Two-electron density-matrix bounds for glyoxylic acid (C₂H₂O₃), (12e, 11o)

The model geometry is planar Cs, with these bond lengths in Å: C1–O1 1.32; C1–O2 1.20; C1–C2 1.53; C2–O3 1.19; O1–H1 0.97; C2–H2 1.10. Angles: O1–C1–C2 113°, O2–C1–C2 123°, O3–C2–C1 125°, H2–C2–C1 112°, H1–O1–C1 112°. Dihedrals: O1–C1–C2–O3 0°, H1–O1–C1–C2 180°. H is the Coulomb Hamiltonian of 12 electrons in the 11 natural orbitals of a ¹A′ CASSCF/cc-pVDZ solution, with 13 inner orbitals (13 a′) kept full. This finite model is defined by its integrals in double precision, and its lower bounds say nothing about the continuum.

Orbitals (Cs labels; main atomic weights):
1 (a″): π(C1–O1); O1 2p 85%, C1 2p 13%
2 (a′): σ(C1–O1, C1–O2); O2 2p 30%, O1 2p 27%, C1 2s 17%
3 (a′): σ(C2–O3); O3 2p 57%, C2 2p 24%
4 (a′): σ(C1–O1, C1–O2); O2 2p 34%, O1 2p 31%, C1 2p 29%
5 (a″): π(C1–O2); O2 2p 62%, C1 2p 25%
6 (a″): π(C2–O3); O3 2p 59%, C2 2p 33%
7 (a″): π*(C1–O2, C2–O3); C2 2p 35%, O3 2p 27%, C1 2p 18%
8 (a″): π*(C–O, C–C); C1 2p 41%, C2 2p 24%, O2 2p 16%
9 (a′): σ*(C1–O1, C1–O2); C1 2s 40%, C1 2p 15%, O2 2p 13%
10 (a′): σ*(C2–O3); C2 2p 26%, C2 2s 20%, O3 2p 20%, non-valence 11%
11 (a′): σ*(C1–O1, C1–O2); C1 2p 45%, O2 2p 11%, O1 2p 9%, non-valence 13%

The determinant Φ with occupations |22222200000⟩ lies at −301.5043 hartree. E is H's lowest singlet eigenvalue, in millihartree (mEh) from there, and −E will be called the correlation energy. How closely does each positivity condition bound E, and what does it forbid?

Energy bounds are rounded outwards (lower ones down, upper ones up). The gaps and percentages that follow come from the printed numbers, and are rounded down where marked ≥.

⟨H⟩ is linear in the one- and two-electron density matrices (the moments), so its minimum under conditions that every state obeys is a lower bound, here certified in interval arithmetic. The minimizing moments are called the optimum. With annihilators a, occupations n = a†a and their total N, ⟨B†B⟩ ≥ 0 for any linear combination B of monomials aa (D), a†a† (Q) or a†a (G). For aaa (T1) or a†aa (T2), the three-electron terms cancel in ⟨B†B + BB†⟩ ≥ 0. The moments are spin-invariant, and obey the sum rules ⟨X(N − 12)⟩ = ⟨XS_z⟩ = 0 for X = 1 or a†a. So the 12 electrons form 21 singlet and 45 triplet pairs, and the 10 holes 15 and 30. The 1,957 distinct moments fill blocks of these sizes.
operators | A′ | A″
D, Q, spin 0 | 36 | 30
D, Q, spin 1 | 25 | 30
G, spin 0 | 61 | 60
G, spin 1 | 61 | 60
T1, spin 1/2 | 220 | 220
T1, spin 3/2 | 80 | 85
T2, spin 1/2 | 666 | 665
T2, spin 3/2 | 300 | 305

H couples Φ by V = 127 mEh to a function with occupations |22222020000⟩ that lies Δ = 946 above it, so those two alone reach about Δ/2 − √(V² + Δ²/4) = −17. Full CI (30,592 ¹A′ functions) gives a state Ψ with the leading weights |22222200000⟩ 0.911, |22222020000⟩ 0.015, |22222011000⟩ 0.0070, |22220211000⟩ 0.0066, |22122110010⟩ 0.0057, |22221111000⟩ 0.0051 and occupations 1.992, 1.983, 1.981, 1.978, 1.950, 1.932, 0.076, 0.049, 0.024, 0.019, 0.016. Ψ proves E ≤ −171.203 and is numerically exact, so a lower bound's gap to that is its own slack. Among cheaper upper bounds, CISD (256 functions) gives −159.6, CISDT (1,756 functions) gives −161.1 and CISDTQ (6,814 functions) gives −170.84.

In the ladder, Pauli caps each spin orbital at one electron. An eigenvalue is the least value of a condition's mean square over B with coefficients of norm 1, and the last column has those below −10⁻⁵ of the next two conditions, at each optimum.
conditions | E ≥ | gap | gap over −E | seconds | eigenvalues
D | −13559 | 13387.797 | 7820% | 4.6 | Q −5.0, G −30
D+Pauli | −9405 | 9233.797 | 5393% | 4.4 | Q −1.0, G −9.9
DQ | −1856 | 1684.797 | 984% | 4.5 | G −3.0, T1 −0.50
DG | −189.42 | 18.217 | 11% | 6.3 | Q −0.030, T1 −0.026
DQG | −182.13 | 10.927 | 6.4% | 6.9 | T1 −0.0051, T2 −0.0092
DQG+T1 | −175.06 | 3.857 | 2.3% | 17 | T2 −0.0044
DQG+T2 | −171.594 | 0.391 | 0.23% | 166 | T1 −0.00002
DQG+T1+T2 | −171.589 | 0.386 | 0.23% | 213 | –

D alone lets orbital 3 [σ(C2–O3)] hold 5.35 electrons, and Pauli closes 31% of the D gap.

The D+Pauli optimum violates Q, for example on orbitals 1 [π(C1–O1)] and 2 [σ(C1–O1, C1–O2)]. For B = a†₁↑a†₂↑, B†B = (1−n₁↑)(1−n₂↑) = 1 − n₁↑ − n₂↑ + n₁↑n₂↑ has the rounded mean 0.000 in Ψ, but −0.925 in that optimum. In all, Q closes 82% of the D+Pauli gap. Imposing this inequality alone gives E ≥ −9314, or 1.2% of the gain from Q. All of Q on these 2 orbitals gives E ≥ −9099, or 4.1% of that gain.

The DQ optimum violates G, for example on orbitals 7 [π*(C1–O2, C2–O3)], 8 [π*(C–O, C–C)], 9 [σ*(C1–O1, C1–O2)] and 10 [σ*(C2–O3)]. Take B₁ = a†₇↑a₁₀↑ and B₂ = a†₈↓a₉↓.
rounded mean of | Ψ | DQ
B₁†B₁ = (1−n₇↑)n₁₀↑ = n₁₀↑ − n₇↑n₁₀↑ | 0.008 | 0.162
B₂†B₂ = (1−n₈↓)n₉↓ = n₉↓ − n₈↓n₉↓ | 0.011 | −0.070
B₁†B₂ = a†₁₀↑a₇↑a†₈↓a₉↓ = −a†₈↓a†₁₀↑a₉↓a₇↑ | 0.000 | −0.434
The last column's −0.070 for B₂ is already impossible, and the cross term makes it worse. For B = B₁ + B₂, ⟨B†B⟩ = 0.162 − 0.070 − 2×0.434 = −0.776, against 0.019 in Ψ. In all, G closes 99.4% of the DQ gap. Imposing this 2×2 block alone gains next to nothing. All of G on these 4 orbitals gives E ≥ −1853, or 0.2% of the gain from G.

The DG optimum violates Q, for example on orbital 1 [π(C1–O1)]. For B = a†₁↑a†₁↓, B†B = (1−n₁↑)(1−n₁↓) = 1 − n₁↑ − n₁↓ + n₁↑n₁↓ has the mean 0.001 in Ψ, but −0.004 in that optimum. In all, Q closes 40% of the DG gap. Imposing this inequality alone gives E ≥ −189.26, or 2.2% of the gain from Q.

The DQG optimum violates T1, for example on orbitals 4 [σ(C1–O1, C1–O2)] and 9, 11 [σ*(C1–O1, C1–O2)]. For B = a₁₁↑a₉↑a₄↑ (braces are anticommutators), {B†, B} = n₄↑n₉↑n₁₁↑ + (1−n₄↑)(1−n₉↑)(1−n₁₁↑) = 1 − n₄↑ − n₉↑ − n₁₁↑ + n₄↑n₉↑ + n₄↑n₁₁↑ + n₉↑n₁₁↑ has the mean 0.0009 in Ψ, but −0.0005 in that optimum. In all, T1 closes 65% of the DQG gap. Imposing this inequality alone gains next to nothing. All of T1 on these 3 orbitals gains next to nothing.

The DQG optimum violates T2, for example on orbitals 2, 4 [σ(C1–O1, C1–O2)], 8 [π*(C–O, C–C)] and 9, 11 [σ*(C1–O1, C1–O2)]. Take B₁ = a†₈↓a₁₁↑a₂↑ and B₂ = a†₈↓a₉↑a₄↑.
rounded mean of | Ψ | DQG
{B₁†, B₁} = n₂↑(1−n₈↓)n₁₁↑ + (1−n₂↑)n₈↓(1−n₁₁↑) = n₈↓ − n₂↑n₈↓ + n₂↑n₁₁↑ − n₈↓n₁₁↑ | 0.00572 | 0.00873
{B₂†, B₂} = n₄↑(1−n₈↓)n₉↑ + (1−n₄↑)n₈↓(1−n₉↑) | 0.00591 | 0.00205
{B₁†, B₂} = [(1−n₈↓) + n₈↓]a†₂↑a†₁₁↑a₉↑a₄↑ = a†₂↑a†₁₁↑a₉↑a₄↑ | 0.00464 | 0.00464
In the last column the cross term's size exceeds the Cauchy–Schwarz limit √(0.00873×0.00205) = 0.00423. For B = B₁ − 2B₂, ⟨B†B + BB†⟩ = 0.00873 + 4×0.00205 − 4×0.00464 = −0.00163, against 0.01080 in Ψ. In all, T2 closes 96% of the DQG gap. Imposing this 2×2 block alone gains next to nothing. All of T2 on these 5 orbitals gives E ≥ −181.88, or 2.4% of the gain from T2.

T2 closes 90% of the DQG+T1 gap. Its eigenvalue −0.0044 at that optimum belongs to B = 0.29 n₆↓a₆↑ + 0.26 a†₇↑a₈↑a₆↑ − 0.25 n₇↑a₆↑ + 0.21 a†₇↓a₈↓a₆↑ − 0.21 n₇↓a₆↑ + …

The optima's moments, here and above, are uncertified. In this selection, n with no arrow counts both spins, and S is an orbital's spin.
rounded mean of | Ψ | DQG+T1+T2 | DQG+T1 | DQG | DQ
n₁ | 1.992 | 1.992 | 1.990 | 1.987 | 1.541
n₂ | 1.983 | 1.983 | 1.982 | 1.979 | 1.484
n₃ | 1.981 | 1.981 | 1.980 | 1.979 | 1.055
n₄ | 1.978 | 1.978 | 1.976 | 1.977 | 1.472
n₅ | 1.950 | 1.950 | 1.948 | 1.945 | 1.359
n₆ | 1.932 | 1.932 | 1.930 | 1.926 | 1.024
n₇ | 0.076 | 0.076 | 0.083 | 0.093 | 1.021
n₈ | 0.049 | 0.049 | 0.048 | 0.050 | 0.976
n₉ | 0.024 | 0.024 | 0.026 | 0.026 | 0.563
n₁₀ | 0.019 | 0.020 | 0.021 | 0.021 | 0.941
n₁₁ | 0.016 | 0.016 | 0.016 | 0.018 | 0.563
a†₇↑a†₇↓a₆↓a₆↑ | −0.121 | −0.122 | −0.126 | −0.134 | 0.013
a†₈↑a†₈↓a₅↓a₅↑ | −0.069 | −0.069 | −0.071 | −0.078 | −0.007
a†₇↑a†₇↓a₅↓a₅↑ | −0.065 | −0.066 | −0.067 | −0.064 | −0.024
S₇·S₈ | −0.015 | −0.015 | −0.014 | −0.013 | 0.087
S₃·S₁₀ | −0.006 | −0.006 | −0.006 | −0.007 | 0.033

So −171.589 ≤ E ≤ −171.203. CISD provably holds at least 159.6/182.13 ≥ 87.6% of the correlation energy by DQG, and 159.6/171.589 ≥ 93.0% by DQG+T1+T2.